Electrons at fillings 1/5, 2/5 and 4/7 of bilayer graphene's N = 2 Landau level, with Yukawa repulsion

Spin-polarized electrons on the infinite plane are confined to bilayer graphene's N = 2 Landau level, with ν particles per flux quantum. Lengths are in magnetic lengths ℓ, and energies in e²/ℓ. The pair potential is v(r) = exp(−0.3r)/r, with transform v̂(k) = 2π/√(k² + 0.09). The level's form factor is F = 1 − (1/2)x + (1/16)x², with x = k². We bound ε, the least interaction energy per particle less the uniform mean field, in this projected model.

Bounds are rounded outwards: lower ones and their terms down, and upper ones (the trial states' energies) up. Gaps and percentages come from the printed numbers.

The guiding centres Rⱼ have a structure factor s = ⟨|Σⱼ exp(ik·Rⱼ)|²⟩/N ≥ 0, averaged over angles and without the mean density's peak. Write x = k² and [f] = ∫s f exp(−x/2) dx. A particle has on average aₘ = 2ν − 2(−1)ᵐ + [Lₘ] ≥ 0 partners of relative angular momentum m, with Laguerre's Lₘ(x). The statistics make aₘ = 0 for even m. Pairs of holes can't be negative in number either, so aₘ ≥ 8 − 4/ν for odd m. With U = (1 − (1/2)x + (1/16)x²)² v̂/(4π), ε = ε₀ + [U]/2, where ε₀ = −½∫U exp(−x/2) dx = −0.26310, rounded down. Since s ≥ 0, any W ≤ U has [W] ≤ [U]. A certificate is a W whose moment the constraints bound from below. Interval arithmetic proves each inequality for all x > 0.

Those are the pair constraints. For three-fermion operators O, ⟨O†O + OO†⟩ ≥ 0 gives matrix conditions on the same unknowns. T2 is for a pair with odd m and a hole with angular momentum j about it, up to some m + j. Its diagonal is aₘ/4 + [ψ] ≥ 1, where ψ = 2(i!/(i + l)!) xˡ Lᵢ⁽ˡ⁾(x)² exp(−x/2), i = min(m, j) and l = |m − j|. T1 is for three particles, up to some total angular momentum, and starts with 3a₁ + a₃ ≥ 16 − 16/(3ν).

ν = 1/5.
W = 0.1984L₀ + 0.1146L₁ + 0.0695L₂ + 0.021L₃ + 0.0211L₄ + 0.0042L₅ = 0.4288 − 0.422x + 0.3011x²/2 − 0.1474x³/6 + 0.0421x⁴/24 − 0.0042x⁵/120 ≤ U

x | 0.5 | 1 | 1.5 | 2 | 4 | 5.7 | 10 | 13.8
U | 0.3816 | 0.1515 | 0.0605 | 0.0216 | 0 | 0.0068 | 0.7969 | 4.834
W | 0.2525 | 0.1345 | 0.0602 | 0.0174 | −0.0094 | 0.0063 | 0.7388 | 4.815

So [W] = 0.2984 − 0.8576ν + 0.1146a₁ + 0.021a₃ + 0.0042a₅, and ε ≥ −0.26310 + 0.06344 = −0.19966.

ν = 2/5.
W = 0.0801L₀ + 0.0412L₁ + 0.0285L₂ + 0.0118L₄ + 0.001L₅ = 0.1626 − 0.1504x + 0.1093x²/2 − 0.0572x³/6 + 0.0168x⁴/24 − 0.001x⁵/120 ≤ U

x | 0.5 | 1 | 2 | 2.7 | 4 | 6.8 | 10 | 15
U | 0.3816 | 0.1515 | 0.0216 | 0.0033 | 0 | 0.0457 | 0.7969 | 7.361
W | 0.0999 | 0.0580 | 0.0151 | 0.0033 | −0.0041 | 0.0448 | 0.7569 | 7.137

So [W] = 0.1564 − 0.3252ν + 0.0412a₁ + 0.001a₅, and ε ≥ −0.26310 + 0.01316 = −0.24994.

ν = 4/7.
W = 0.0732L₀ + 0.0379L₁ + 0.0272L₂ + 0.0118L₄ + 0.001L₅ = 0.1511 − 0.1445x + 0.108x²/2 − 0.0572x³/6 + 0.0168x⁴/24 − 0.001x⁵/120 ≤ U

x | 0.5 | 1 | 2 | 2.9 | 4 | 6.3 | 10 | 15
U | 0.3816 | 0.1515 | 0.0216 | 0.0017 | 0 | 0.0216 | 0.7969 | 7.361
W | 0.0912 | 0.0518 | 0.0128 | 0.0015 | −0.0024 | 0.0202 | 0.7394 | 7.068

So [W] ≥ 0.01281 + 0.0379(a₁ − 1) + 0.001(a₅ − 1), and ε ≥ −0.26310 + 0.00640 = −0.25670.

Upper bounds come from Hartree–Fock states. Uniform occupation gives νε₀, and each density wave adds its direct energy less its exchange. Laughlin's 1/p state has aₘ = 0 for m < p, so its energy is at most the largest that the constraints then allow. One crystal that converged poorly, and one with nearly the same aₘ as another, are left out.

State | ν = 1/5 | ν = 2/5 | ν = 4/7
uniform occupation | −0.0526 | −0.1052 | −0.1503
stripes | −0.1502 (period 5.1) | −0.1959 (period 4.3) | −0.2157 (period 4.3)
triangular Wigner crystal | −0.1809 | −0.2109 | −0.2252 (of holes)
Laughlin fluid | −0.0932 (1/5) | – | –
triangular crystal of 2-particle bubbles | – | −0.1950 | −0.2162 (of holes)
triangular crystal of 3-particle bubbles | – | −0.1690 | −0.2002 (of holes)
triangular crystal of 4-particle bubbles | – | −0.1397 | −0.1814 (of holes)
domains of Laughlin's 1/3 and 2/3 | – | −0.0835 | −0.1231

Optimized lower bounds follow, first from the pair constraints up to a given m, and last with one group of them left out.

Constraints | ν = 1/5 | ν = 2/5 | ν = 4/7 | Time
s ≥ 0 alone | −0.2631 | −0.2631 | −0.2631 | –
m ≤ 1 | −0.2582 | −0.2630 | −0.2631 | 0.03 s
m ≤ 3 | −0.2266 | −0.2587 | −0.2614 | 0.1 s
m ≤ 5 | −0.1994 | −0.2497 | −0.2565 | 0.04 s
m ≤ 7 | −0.1973 | −0.2489 | −0.2560 | 0.04 s
m ≤ 11 | −0.1973 | −0.2488 | −0.2559 | 0.06 s
m ≤ 15 | −0.1970 | −0.2487 | −0.2559 | 0.1 s
m ≤ 19 | −0.1968 | −0.2487 | −0.2559 | 0.1 s
pairs and T1 to 15 | −0.1968 | −0.2482 | −0.2549 | 0.2 s
pairs and T2 to 4 | −0.1968 | −0.2487 | −0.2559 | 0.1 s
pairs and T2 to 10 | −0.1963 | −0.2418 | −0.2479 | 0.5 s
pairs and T1 to 15 and T2 to 16 | −0.1945 | −0.2401 | −0.2467 | 1 s
m ≤ 19 without the statistics' zeros | −0.1970 | −0.2492 | −0.2563 | –
m ≤ 19 without aₘ ≥ 0 | −0.2595 | −0.2604 | −0.2559 | –
m ≤ 19 without hole pairs | – | – | −0.2612 | –

With gaps relative to the best trial state's gain over uniform occupation:
At ν = 1/5, −0.1945 ≤ ε ≤ −0.1809 (11%); T1 and T2 close 14% of the gap that pairs leave.
At ν = 2/5, −0.2401 ≤ ε ≤ −0.2109 (28%); T1 and T2 close 23% of the gap that pairs leave.
At ν = 4/7, −0.2467 ≤ ε ≤ −0.2252 (29%); T1 and T2 close 30% of the gap that pairs leave.

The first amplitudes at the relaxations' optima are uncertified, and 0 means under 0.0005.

m | 1 | 3 | 5 | 7
pseudopotential Vₘ | 0.272 | 0.127 | 0.0756 | 0.0475
ν = 1/5: aₘ with pair constraints | 0 | 0 | 0 | 0.83
with T1 and T2 | 0 | 0 | 0.28 | 1.33
in the best trial state | 0.01 | 0.17 | 0.71 | 1.38
ν = 2/5: aₘ with pair constraints | 0 | 2.82 | 0.92 | 4.26
with T1 and T2 | 0.06 | 3.01 | 1.67 | 0.73
in the best trial state | 0.58 | 2.01 | 2.11 | 1.28
ν = 4/7: aₘ with pair constraints | 1.00 | 3.60 | 1.74 | 3.45
with T1 and T2 | 1.19 | 3.29 | 2.34 | 1.66
in the best trial state | 1.56 | 2.66 | 2.56 | 1.95